Local energies for Rydberg atoms with blockade on a graph of seven sites and twelve bonds

The bonds ⟨ij⟩ are 1–2, 1–3, 2–4, 3–5, 3–6, 3–7, 4–5, 4–6, 4–7, 5–6, 5–7, 6–7. Each atom is 0 or 1 (excited, at energy δ), and bonded atoms are never both excited. Each allowed flip has amplitude −g. Enclose the lowest eigenvalue E₀ for
  (a) g = 3; δ = 2
  (b) g = 1; δ = 2
  (c) g = 1; δ = 0

Bounds are rounded outwards (lower ones down, upper ones up). Percentages come from the rounded numbers as printed.

(a) No off-diagonal element is positive, so by Perron–Frobenius some ground state is nonnegative and has every symmetry. Up to the site permutations (5 6 7), (5 6) and (1 2)(3 4), the amplitudes (with their weights) are ψ₁ on 0000000 (1), ψ₂ on 1000000 (2), ψ₃ on 0010000 (2), ψ₄ on 0000100 (3), ψ₅ on 1001000 (2), ψ₆ on 1000100 (6), ψ₇ on 0011000 (1). The weight w counts the configurations that share an amplitude. H is symmetric for the squared norm Σ wψ², and ⟨H⟩ = Σ wψ(Hψ)/Σ wψ². On the amplitudes, H acts as
  (Hψ)₁ = −6ψ₂ − 6ψ₃ − 9ψ₄
  (Hψ)₂ = −3ψ₁ + 2ψ₂ − 3ψ₅ − 9ψ₆
  (Hψ)₃ = −3ψ₁ + 2ψ₃ − 3ψ₅ − 3ψ₇
  (Hψ)₄ = −3ψ₁ + 2ψ₄ − 6ψ₆
  (Hψ)₅ = −3ψ₂ − 3ψ₃ + 4ψ₅
  (Hψ)₆ = −3ψ₂ − 3ψ₄ + 4ψ₆
  (Hψ)₇ = −6ψ₃ + 4ψ₇
The row sums are −21, −13, −7, −7, −2, −2, −2, so E₀ ≥ −21 (Gershgorin).

For any positive ψ, the lowest level is a weighted average of the entry-by-entry ratios Hψ/ψ, as the overlap of ψ with that nonnegative ground state shows. So the least ratio is a lower bound (Barta), while ⟨H⟩ is an upper bound. ψ = (4, 2, 2, 2, 1, 1, 1) gives Hψ = (−42, −20, −14, −14, −8, −8, −8), with ratios −10.5, −10, −7, −7, −8, −8, −8. The least gives E₀ ≥ −21/2 = −10.5, and ⟨H⟩ = (−168 − 80 − 56 − 84 − 16 − 48 − 8)/(16 + 8 + 8 + 12 + 2 + 6 + 1) = −460/53 ≤ −8.6792.

ψ = (18, 10, 7, 7, 4, 4, 4) gives Hψ = (−165, −82, −64, −64, −35, −35, −26), with ratios of about −9.17, −8.2, −9.14, −9.14, −8.75, −8.75, −6.5. The least gives E₀ ≥ −55/6 ≥ −9.1667, and ⟨H⟩ = (−2970 − 1640 − 896 − 1344 − 280 − 840 − 104)/(324 + 200 + 98 + 147 + 32 + 96 + 16) = −734/83 ≤ −8.8433.

ψ = (81, 41, 31, 32, 17, 17, 15) gives Hψ = (−720, −365, −277, −281, −148, −151, −126), with ratios of about −8.89, −8.90, −8.94, −8.78, −8.71, −8.88, −8.4. The least gives E₀ ≥ −277/31 ≥ −8.9355, and ⟨H⟩ = (−58320 − 29930 − 17174 − 26976 − 5032 − 15402 − 1890)/(6561 + 3362 + 1922 + 3072 + 578 + 1734 + 225) ≤ −8.8646.

Hence −8.9355 ≤ E₀ ≤ −8.8646, a gap of 0.80% of the trial energy's depth below the best unsymmetrized configuration (at 0). Numerically (uncertified) E₀ ≈ −8.8651, so the lower bound has over 99% of the slack.

(b) Now
  (Hψ)₁ = −2ψ₂ − 2ψ₃ − 3ψ₄
  (Hψ)₂ = −ψ₁ + 2ψ₂ − ψ₅ − 3ψ₆
  (Hψ)₃ = −ψ₁ + 2ψ₃ − ψ₅ − ψ₇
  (Hψ)₄ = −ψ₁ + 2ψ₄ − 2ψ₆
  (Hψ)₅ = −ψ₂ − ψ₃ + 4ψ₅
  (Hψ)₆ = −ψ₂ − ψ₄ + 4ψ₆
  (Hψ)₇ = −2ψ₃ + 4ψ₇
The row sums are −7, −3, −1, −1, 2, 2, 2, so E₀ ≥ −7.

ψ = (6, 3, 2, 2, 1, 1, 1) gives Hψ = (−16, −4, −4, −4, −1, −1, 0), with ratios of about −2.67, −1.33, −2, −2, −1, −1, 0. The least gives E₀ ≥ −8/3 ≥ −2.6667, and ⟨H⟩ = (−96 − 24 − 16 − 24 − 2 − 6)/(36 + 18 + 8 + 12 + 2 + 6 + 1) = −168/83 ≤ −2.0240.

ψ = (17, 6, 5, 5, 2, 2, 2) gives Hψ = (−37, −13, −11, −11, −3, −3, −2), with ratios of about −2.18, −2.17, −2.2, −2.2, −1.5, −1.5, −1. The least gives E₀ ≥ −11/5 = −2.2, and ⟨H⟩ = (−629 − 156 − 110 − 165 − 12 − 36 − 4)/(289 + 72 + 50 + 75 + 8 + 24 + 4) = −556/261 ≤ −2.1302.

ψ = (75, 26, 22, 22, 8, 8, 8) gives Hψ = (−162, −55, −47, −47, −16, −16, −12), with ratios of about −2.16, −2.12, −2.14, −2.14, −2, −2, −1.5. The least gives E₀ ≥ −2.16, and ⟨H⟩ = (−12150 − 2860 − 2068 − 3102 − 256 − 768 − 96)/(5625 + 1352 + 968 + 1452 + 128 + 384 + 64) ≤ −2.1357.

Hence −2.16 ≤ E₀ ≤ −2.1357, a gap of 1.1% of the trial energy's depth below the best unsymmetrized configuration (at 0). Numerically E₀ ≈ −2.1365, so the lower bound has 97% of the slack.

(c) Now
  (Hψ)₁ = −2ψ₂ − 2ψ₃ − 3ψ₄
  (Hψ)₂ = −ψ₁ − ψ₅ − 3ψ₆
  (Hψ)₃ = −ψ₁ − ψ₅ − ψ₇
  (Hψ)₄ = −ψ₁ − 2ψ₆
  (Hψ)₅ = −ψ₂ − ψ₃
  (Hψ)₆ = −ψ₂ − ψ₄
  (Hψ)₇ = −2ψ₃
The row sums are −7, −5, −3, −3, −2, −2, −2, so E₀ ≥ −7.

ψ = (6, 4, 3, 3, 2, 2, 2) gives Hψ = (−23, −14, −10, −10, −7, −7, −6), with ratios of about −3.83, −3.5, −3.33, −3.33, −3.5, −3.5, −3. The least gives E₀ ≥ −23/6 ≥ −3.8334, and ⟨H⟩ = (−138 − 112 − 60 − 90 − 28 − 84 − 12)/(36 + 32 + 18 + 27 + 8 + 24 + 4) = −524/149 ≤ −3.5167.

ψ = (13, 8, 6, 6, 4, 4, 4) gives Hψ = (−46, −29, −21, −21, −14, −14, −12), with ratios of about −3.54, −3.625, −3.5, −3.5, −3.5, −3.5, −3. The least gives E₀ ≥ −29/8 = −3.625, and ⟨H⟩ = (−598 − 464 − 252 − 378 − 112 − 336 − 48)/(169 + 128 + 72 + 108 + 32 + 96 + 16) = −2188/621 ≤ −3.5233.

ψ = (74, 47, 33, 34, 23, 23, 19) gives Hψ = (−262, −166, −116, −120, −80, −81, −66), with ratios of about −3.54, −3.53, −3.52, −3.53, −3.48, −3.52, −3.47. The least gives E₀ ≥ −131/37 ≥ −3.5406, and ⟨H⟩ = (−19388 − 15604 − 7656 − 12240 − 3680 − 11178 − 1254)/(5476 + 4418 + 2178 + 3468 + 1058 + 3174 + 361) ≤ −3.5265.

Hence −3.5406 ≤ E₀ ≤ −3.5265, a gap of 0.40% of the trial energy's depth below the best unsymmetrized configuration (at 0). Numerically E₀ ≈ −3.5266, so the lower bound has over 99% of the slack.